Nine quantum particles joined as a tree with six leaves: bounds from springs

Nine distinguishable particles of mass 1, except that number 2 has mass 10, move in the two-dimensional continuum at zero total momentum. They are bonded along 12, 13, 14, 15, 16, 17, 28, 89, and H = Σpᵢ²/2mᵢ + Σ_bonds v(r), with ħ = 1. Bound the ground-state energy E for v = ln r and v = r.

Bounds are rounded outwards (lower ones down, upper ones up), and the constants in their formulas in the safe direction. Percentages come from the printed numbers.

If the kinetic energy is at least Σap², with each p conjugate to its bond, then E is at least the sum of the lowest levels e(a) of ap² + v. The naive split divides each particle's 1/2m equally among its bonds. Any springs kr²/2 on the bonds give a split that wastes nothing: if their ground state has ⟨r²⟩ = D on a bond, then a = kD²/2 and p = Σₗ⟨rₗ·r⟩pₗ/⟨r²⟩ (optimized Hall–Post). In the tables D, a and e are rounded down in turn, and sums count each bond of a row. For k = 1 the normal modes' z = ω² solve (z − 1)⁴(5z⁴ − 51z³ + 124z² − 67z + 9) = 0, and are 0.2070, 0.4782, 1, 1, 1, 1, 2.648, 6.867, so Σω = ΣD ≈ 9.394.
bonds | naive a | D | a
12 | 1/12 + 1/40 = 13/120 | 0.75717 | 0.28665
13, 14, 15, 16, 17 | 1/12 + 1/2 = 7/12 | 1.26810 | 0.80403
28 | 1/40 + 1/4 = 11/40 | 0.95124 | 0.45242
89 | 1/4 + 1/2 = 3/4 | 1.34522 | 0.90480

For v = ln r, scaling gives e(a) ≥ 0.526508 + (ln a)/2. The best springs obey k ∝ 1/D, solved by iteration (0.09 s) and rounded.
bond | naive e | e at k = 1 | tuned k | D | a | e
12 | −0.5848 | −0.0983 | 1 | 0.8293 | 0.3438 | −0.0074
13 (×5) | 0.2570 | 0.4174 | 0.44 | 1.8850 | 0.7817 | 0.4033
28 | −0.1190 | 0.1299 | 0.72 | 1.1479 | 0.4743 | 0.1535
89 | 0.3826 | 0.4764 | 0.4 | 2.0839 | 0.8685 | 0.4560
Summing over bonds gives E ≥ 0.9638 (naive), 2.5950 (k = 1) and 2.6186 (tuned k). Parabolas α + 1.45 kr²/2 that touch v lie above it, so envelope theory gives Σα + Σω ≤ −2.8114 + 6.6366 × √1.45, and E ≤ 5.1802. A Gaussian with variances sD has ⟨H⟩ ≤ 1.6592/s + 4 ln s + 2.3912, so E ≤ 2.8714 at s = 0.415. Write it as exp(−ρ²/4s). Any function of this hyperradius ρ sees at most −0.41480∇² + 8 ln ρ − 8.4439 in 16 dimensions, the operator that reproduces those terms, so E ≤ 2.8302. On a tree, a product of two-body ground states has no cross terms, so E ≤ 2 e(11/20) + 6 e(1) ≤ 3.6143, as e(1) ≤ 0.526509.
Thus 2.6186 ≤ E ≤ 2.8302. Relative to ⟨T⟩ = 4, the three splits fall short by 47%, 5.9% and 5.3%, and the envelope misses by 59%. Tuning the springs closes 10% of the gap left at k = 1.

For v = r, scaling gives e(a) ≥ 1.73721 a^(1/3). The best springs obey k ∝ 1/√D, solved by iteration (0.08 s) and rounded.
bond | naive e | e at k = 1 | tuned k | D | a | e
12 | 0.828 | 1.1454 | 1 | 0.78446 | 0.30768 | 1.1727
13 (×5) | 1.451 | 1.6153 | 0.73 | 1.47735 | 0.79663 | 1.6104
28 | 1.129 | 1.3336 | 0.87 | 1.02912 | 0.46070 | 1.3417
89 | 1.578 | 1.6802 | 0.7 | 1.59655 | 0.89214 | 1.6723
Summing over bonds gives E ≥ 10.790 (naive), 12.2357 (k = 1) and 12.2387 (tuned k). Parabolas α + 1.17 kr²/2 that touch v lie above it, so envelope theory gives Σα + Σω ≤ 4.457 + 8.190 × √1.17, and E ≤ 13.316. A Gaussian with variances sD has ⟨H⟩ ≤ 2.0475/s + 11.582 √s, so E ≤ 12.285 at s = 0.5. Functions of its hyperradius see at most −0.51188∇² + 2.9411 ρ in 16 dimensions, so E ≤ 12.277. On a tree, a product of two-body ground states has no cross terms, so E ≤ 2 e(11/20) + 6 e(1) ≤ 13.271, as e(1) ≤ 1.73722.
Thus 12.2387 ≤ E ≤ 12.277. Relative to the best upper bound, the three splits fall short by 12%, 0.34% and 0.31%, and the envelope misses by 8.5%. Tuning the springs closes 7% of the gap left at k = 1.